Effective mass along ∇x from the ground state's density, in an orthorhombic lattice with space group Pccm

In the infinite continuum, H = −∇² + (∇²√ρ)/√ρ has ground state √ρ, where

ρ = 1 + 0.5 C₁ − 0.3 C₂ + 0.6 C₃
C₁ = cos x
C₂ = cos y
C₃ = sin x sin y cos z

The coordinates are the phases of the reciprocal basis vectors, in which ∇² = ∂x² + 1.5∂y² + 2∂z². For small k along ∇x the lowest band is φ|k|². Bound φ = m/m*, which is also a mean-field condensate's superfluid fraction at this density.

Bounds are rounded outwards (lower ones down, upper ones up). Percentages come from the printed numbers.

For periodic u, the state √ρ exp(iκ(x + u)) has energy κ²J, where J = ⟨ρ|∇(x + u)|²⟩ is a mean over the cell. The best u is exact to order κ², so φ = min J. Subdividing the cell proves 0.12 ≤ ρ ≤ 1.88, so φ ≥ 0.12. By Cauchy–Schwarz, any conserved current also gives a lower bound. A uniform one gives φ ≥ 1/⟨1/ρ⟩ ≥ 0.70, and straight streamlines (Leggett) the mean of each line's harmonic mean, φ ≥ 0.79. At fixed x, ρ averages to 1 + 0.5 cos x, so the best u(x) gives the harmonic mean of that, φ ≤ 0.87.

Any u has a residual r = ∇·ρ∇(x + u), and correcting it would lower J by exactly ⟨r (−∇·ρ∇)⁻¹ r⟩. Replacing ρ there by its extremes puts the minimum between J − R/0.12 and J − R/1.88, where R = ⟨r (−∇²)⁻¹ r⟩. These ten waves are needed, with −∇²f = tf:

wave | t | mean square
f₁ = sin x | 1 | 1/2
f₂ = cos x sin y cos z | 4.5 | 1/8
f₃ = sin x cos y | 2.5 | 1/4
f₄ = sin y cos z | 3.5 | 1/4
f₅ = sin 2x | 4 | 1/2
f₆ = cos 2x sin y cos z | 7.5 | 1/8
f₇ = cos x sin 2y cos z | 9 | 1/8
f₈ = sin 2x cos 2y | 10 | 1/4
f₉ = sin 2x cos 2z | 12 | 1/4
f₁₀ = sin 2x cos 2y cos 2z | 18 | 1/8

∇x·∇C₁ = −f₁, ∇x·∇C₂ = 0 and ∇x·∇C₃ = f₂. So u = 0 has r = −0.5 f₁ + 0.6 f₂ and R = 0.5²×(1/2)/1 + 0.6²×(1/8)/4.5 ≈ 0.1350, giving −0.13 ≤ φ ≤ 0.93, which gains nothing from below. Next vary u in f₁ and f₂.

−∇·(C₁∇f₁) = f₅
−∇·(C₂∇f₁) = f₃
−∇·(C₃∇f₁) = −f₆
−∇·(C₁∇f₂) = (7/4) f₄ + (11/4) f₆
−∇·(C₂∇f₂) = 3 f₇
−∇·(C₃∇f₂) = (1/4) f₅ − (5/8) f₈ + (3/4) f₉ − (9/8) f₁₀

With coefficients c₁ and c₂, J = 1 + 0.5 c₁ − 0.15 c₂ + 0.5 c₁² + 0.5625 c₂². Near its minimum, u = −0.5 f₁ + 0.13 f₂ has J ≈ 0.865 and
r = 0.015 f₂ − 0.15 f₃ − 0.11375 f₄ + 0.2305 f₅ − 0.47875 f₆ + 0.117 f₇ + 0.04875 f₈ − 0.0585 f₉ + 0.08775 f₁₀.
Then R ≈ 0.0140 (its largest parts being 47% from f₅, 27% from f₆ and 16% from f₃), so 0.74 ≤ φ ≤ 0.86. The best u has the symmetry of ∇x·∇ρ, and all such waves up to a cutoff give:

symmetrized waves in u | J ≤ | φ ≥ | φ ≤ | width/(1 − φ) | time
5 with t ≤ 4.5 | 0.855 | 0.801 | 0.851 | 32% | 1 ms
12 with t ≤ 9 | 0.849 | 0.831 | 0.848 | 11% | 1 ms
27 with t ≤ 17 | 0.8458 | 0.8423 | 0.8456 | 2.1% | 1 ms
60 with t ≤ 30.5 | 0.84518 | 0.84445 | 0.84513 | 0.44% | 2 ms
132 with t ≤ 53.5 | 0.845041 | 0.844965 | 0.845036 | 0.046% | 3 ms
292 with t ≤ 90.5 | 0.8450250 | 0.8450187 | 0.8450246 | 0.0038% | 9 ms
600 with t ≤ 150 | 0.84502358 | 0.84502323 | 0.84502356 | 0.00021% | 22 ms

So 1.18339895 ≤ m*/m ≤ 1.18339942. Second order in ρ − 1 gives 1 − 0.1350, which is provably too high, by about 13% of 1 − φ. Along ∇y, φ lies in [0.929, 0.930], so that direction is lighter. Along ∇z, φ lies in [0.976, 0.977], so that direction is lighter.

Changing the modulation gives:

ρ | second order | certified φ
1 + 0.25 C₁ − 0.15 C₂ + 0.3 C₃ | 0.966 | [0.965, 0.966]
1 − 0.3 C₂ + 0.6 C₃ | 0.990 | [0.989, 0.990]
1 + 0.5 C₁ + 0.6 C₃ | 0.865 | [0.850, 0.851]
1 + 0.5 C₁ − 0.3 C₂ | 0.875 | [0.861, 0.862]